The transverse-field Ising model on an 8-site fragment of the face-centred cubic lattice, at Γ = 4

With Pauli matrices on 8 sites, H = C − Γ Σ Xᵢ and C = Σ J ZᵢZⱼ over 14 bonds:
J = 1 on 1–2, 1–3, 1–4, 2–3, 2–5, 3–4, 3–5, 3–6, 4–5, 4–6, 5–6, 6–7, 6–8, 7–8
Bound the lowest energy E₀.

Bounds are rounded outwards (lower ones down, upper ones up), and the values g(b) are rounded down before they are summed. Errors come from the printed bounds.

C is least, −6, in 12 configurations, such as {2,4,6} down, which frustrates 1–3, 3–5, 4–6, 7–8. So −6 − 8×4 = −38 ≤ E₀ ≤ −32, the energy with every X = 1. Give each site half of its bonds' energy, of size at most ½Σ|J|. Xᵢ anticommutes with that, so E₀ ≥ −2×√(4² + 1²) − 2×√(4² + 1.5²) − 2×√(4² + 2²) − 2×√(4² + 2.5²) ≥ −35.169.

No off-diagonal element is positive, so E₀ ≥ min Hψ/ψ over configurations, for any ψ > 0 (Barta). Take ψ = r^(C/2) with r = 0.896. If flipping site i raises C by 2bᵢ, then Hψ/ψ = Σ g(bᵢ) with g(b) = −b/2 − 4×0.896ᵇ, which is at least −4.81 at b = 5, −4.579 at 4, −4.378 at 3, −4.212 at 2, −4.084 at 1, −4 at 0, −3.965 at −1, −3.983 at −2, −4.061 at −3, −4.207 at −4, −4.427 at −5. The worst configuration at each value of C:
C | configurations | down spins of the worst | Hψ/ψ
−6 | 12 | {2,4,6} | 2g(3) + 2g(2) + 2g(1) + 2g(0) ≥ −33.348
−4 | 42 | {2,4,7} | g(4) + g(3) + g(2) + g(1) + 2g(0) + 2g(−1) ≥ −33.183
−2 | 64 | {1,6} | g(5) + g(3) + 3g(0) + 2g(−1) + g(−2) ≥ −33.101
0 | 50 | {2,4} | g(4) + g(3) + g(1) + g(0) + g(−1) + 2g(−2) + g(−3) ≥ −33.033
2 | 38 | {4,7} | g(4) + g(2) + g(0) + 2g(−1) + g(−2) + 2g(−3) ≥ −32.826
4 | 30 | {6} | g(5) + 2g(0) + 2g(−2) + 3g(−3) ≥ −32.959
6 | 6 | {4} | g(4) + g(−1) + 3g(−2) + 3g(−3) ≥ −32.676
8 | 6 | {1} | g(3) + g(−1) + 3g(−2) + g(−3) + g(−4) + g(−5) ≥ −32.987
10 | 6 | {7} | g(2) + g(0) + 3g(−3) + 2g(−4) + g(−5) ≥ −33.236
14 | 2 | {} | 2g(−2) + 2g(−3) + 2g(−4) + 2g(−5) ≥ −33.356
So Barta's bound is E₀ ≥ −33.356.

The eigenvector certifies −32.73570 ≤ E₀ ≤ −32.73569. It has mean X ≈ 0.98, and weight ≈ 0.091 on the 12 minima of C. Optimized Barta and Rayleigh bounds, with sizes counted after symmetry, and errors from that upper end relative to the 0.73569 that it gains below −32:
  log ψ ∝ C (1 parameter): −33.347 (83%) and −32.7303 (0.73%)
  a weight per bond (9 parameters): −33.125 (53%) and −32.7316 (0.56%)
  + ZᵢZⱼ at distance 2 (13 parameters): −32.787 (7.0%) and −32.73565 (<0.01%)
  + all ZᵢZⱼ (14 parameters): −32.774 (5.2%) and −32.73566 (<0.01%)
  + any function of each bᵢ (23 parameters): −32.7392 (0.48%) and −32.73569 (<0.01%)
Minimizing ⟨H⟩ subject only to ⟨O†O⟩ ≥ 0 needs no enumeration. It gives −32.747 (1.5%; 47 moments) with O spanned by 1 and single Paulis, −32.747 (1.5%; 107 moments) with bond ZZ too and −32.73571 (<0.01%; 558 moments, 0.4 s) with all bond strings.

The two simple lower bounds at other fields, each retuned, with wC shared out among the sites and the rest bounded by C's minimum:
Γ | w | anticommutation ≥ | r | Barta ≥ | E₀ ≤
0.25 | 0.05 | −7.83 | 0.55 | −7.01 | −6.53
1 | 0.25 | −13.30 | 0.732 | −11.33 | −10.20
3 | 0.75 | −27.88 | 0.8692 | −25.69 | −24.93
10 | 1 | −81.34 | 0.9536 | −80.61 | −80.32